Ground-state conditions on ⟨Z⟩ for the spin-1/2 XY model in a field on the Union Jack lattice, J = (1, 1), h = 1.5

Spins 1/2 with Pauli matrices X, Y, Z sit on the infinite Union Jack lattice (the dual of the tiling 4.8²). Its 2D cell has two sites (A, B), and A(1,0) is A shifted by (1,0) cells. Each cell's six bonds form two symmetry classes:
class 1, J₁ = 1: A–A(1,0), A–A(0,1) (making a connected net)
class 2, J₂ = 1: A–B, A–B(1,0), A–B(0,−1), A–B(1,−1) (making a connected net)
H = Σ J (XᵢXⱼ + YᵢYⱼ) − h Σ Zᵢ counts each bond once, with h = 1.5. Bound m(B), the mean of ⟨Z⟩ over the B sites, from both sides, for every periodic state that has the least energy per site, e.

Bounds and ranges are rounded outwards (lower ends down, upper ends up), and a tiny safety margin can shift even round values. Widths and percentages come from the printed numbers.

Let t₁, t₂ be the means of ⟨XX + YY⟩ over each class and m(A), m(B) those of ⟨Z⟩ over each letter's sites. Then e = t₁ + 2t₂ − 0.75 m(A) − 0.75 m(B). Averaged over spin rotations about z, a bond has ⟨XX⟩ = ⟨YY⟩ = t/2. A ground state is stationary, ⟨[H, O]⟩ = 0 for any local O. It is also stable, ⟨P†[H, P]⟩ ≥ 0, as no local operator P can lower its energy (Bratteli–Kishimoto–Robinson). Both conditions are linear in the state, so they survive averaging over symmetries.

Call B site 0 and its neighbours A, A(−1,0), A(0,1), A(−1,1) sites 1 to 4. Then
  [H, X₀]/2i = −1.5 Y₀ − Z₀Y₁ − Z₀Y₂ − Z₀Y₃ − Z₀Y₄
  [H, Y₀]/2i = 1.5 X₀ + Z₀X₁ + Z₀X₂ + Z₀X₃ + Z₀X₄
For P = aX₀ + ibY₀, stability reads a²(1.5 m(B) − 2t₂) + 2ab(−1.5) + b²(1.5 m(B) − 2t₂) ≥ 0 for all real a and b. In particular a = ±b gives 3m(B) − 4t₂ − 3 ≥ 0 and 3m(B) − 4t₂ + 3 ≥ 0.
Stationarity of Y₀X₁, with equivalent strings merged and A(1,0) as site 5, B(1,0) as site 7 and B(1,−1) as site 9, is
  m(B) − m(A) − 2⟨Y₀Z₁Y₂⟩ − 2⟨Y₀Z₁Y₅⟩ − 2⟨Y₀Z₁Y₇⟩ − ⟨Y₀Z₁Y₉⟩ + 2⟨Z₀X₁X₂⟩ + ⟨Z₀X₁X₄⟩ = 0.

Any state bounds e from above. These repeat a unit along the given cell vectors, perhaps with commuting or disjoint gates on top, so that interval arithmetic can evaluate them on the infinite lattice.
optimized unit | repeated by | e ≤
four unentangled spins | (1,1) (1,−1) | −1.9218
four spins with 12 commuting gates exp(−iθSᶻSᶻ), one a bond, in local axes | (1,1) (1,−1) | −1.9960
one 16-site cluster | (2,−2) (1,3) | −1.9857
one 16-site cluster joined by three 4-site gates | (2,2) (2,−2) | −2.0231

The matrix ⟨P†Q⟩ over any list of operators is positive semidefinite in every state. A ground state averaged over symmetries keeps its energy, so entries can be equated under translations and 8 point operations, and many vanish or coincide by spin symmetries and time reversal. Optimizing over the remaining entries, or moments, is a semidefinite program, whose dual certificate is verified in interval arithmetic. Lists are centred on A and B, with 1 included, and reach is the sum of an operator's sites' distances from the centre, in bonds. This positivity uses X, Y, Z to reach 3 (147+135); H's own bond strings to reach 4 (112+96); other Pauli strings on bonds to reach 2 (112+56). Stability uses X, Y, Z to reach 2 (75+63); bond strings to reach 1 (72+36). The equations come from those short products O of two listed operators whose commutator needs no new moment. Each row minimizes and maximizes m(B), and also e where no trial energy is assumed.
row | constraints | moments | equations | m(B) | width, of the possible 2 | e | seconds for m(B)
1 | positivity, and e at most the unentangled state's | 597 | 0 | −0.059 to 1.000 | 53% | ≥ −2.1630 | 3
2 | positivity, and e at most the best trial state's | 597 | 0 | 0.125 to 1.000 | 44% | ≥ −2.1630 | 4
3 | positivity and stationarity, with no trial state | 597 | 5 | −1.000 to 1.000 | 100% | −2.1601 to 3.4579 | 3
4 | row 3, and stability for P on one site | 597 | 5 | −0.289 to 1.000 | 64% | −2.1601 to −1.4999 | 4
5 | row 3, and stability for sums of one-site operators | 617 | 7 | −0.199 to 1.000 | 60% | −2.1601 to −1.4999 | 4
6 | row 5, with bond strings in those sums | 1247 | 61 | −0.058 to 1.000 | 53% | −2.1601 to −1.4999 | 7
7 | row 6 without stationarity | 1247 | 0 | −0.066 to 1.000 | 53% | −2.1630 to −1.4999 | 7
8 | row 6, and e at most the best trial state's | 1247 | 61 | 0.190 to 0.998 | 40% | ≥ −2.1601 | 6
9 | row 8 with longer lists | 3078 | 131 | 0.340 to 0.993 | 33% | ≥ −2.1106 | 52

Row 9 takes products of spins two steps apart to reach 2 (324+162) for positivity and X, Y, Z to reach 3 (147+135) for stability. The trial energy alone (row 2) leaves a window of 0.875, stability and stationarity alone (row 6) leave 1.058, and together (row 8) they leave 0.808. With no wavefunction at all, the conditions prove e ≤ −1.4999, which is weaker than even the unentangled state.

The rows' certificates aren't printed. Row 9 gives the best lower bound on e, and a trial state the best upper one. So −2.1106 ≤ e ≤ −2.0231, which is 0.1013 to 0.1888 below the unentangled state's −1.9218. Diagonalizing 16 sites with periods (2,2) (2,−2) gives an uncertified −2.0893.
The result is 0.340 ≤ m(B) ≤ 0.993, from row 9. The unentangled state has 0.750, and the best trial state has 0.933. Row 8 also bounds other symmetry-averaged means:
mean | proved range
t₁ | −1.117 to 0.070
t₂ | −0.804 to −0.011
m(A) | −0.084 to 0.538
XX on A–A(1,1) (2 steps apart) | 0.180 to 0.663
XX on A–B(−1,0) (2 steps apart) | −0.362 to 0.198
XX on A–B(−1,1) (3 steps apart) | −0.472 to 0.312

At other fields, row 6 needs no trial state to give:
h | m(B) | e | width of e's range, relative to its lower end
0.5 | −0.705 to 0.997 | −1.8616 to −0.6508 | 65%
1 | −0.395 to 1.000 | −1.9705 to −1.0030 | 49%
2 | 0.217 to 1.000 | −2.4315 to −1.9999 | 18%
2.5 | 0.599 to 1.000 | −2.7576 to −2.4999 | 9.3%
3.5 | 0.984 to 1.000 | −3.5481 to −3.4999 | 1.4%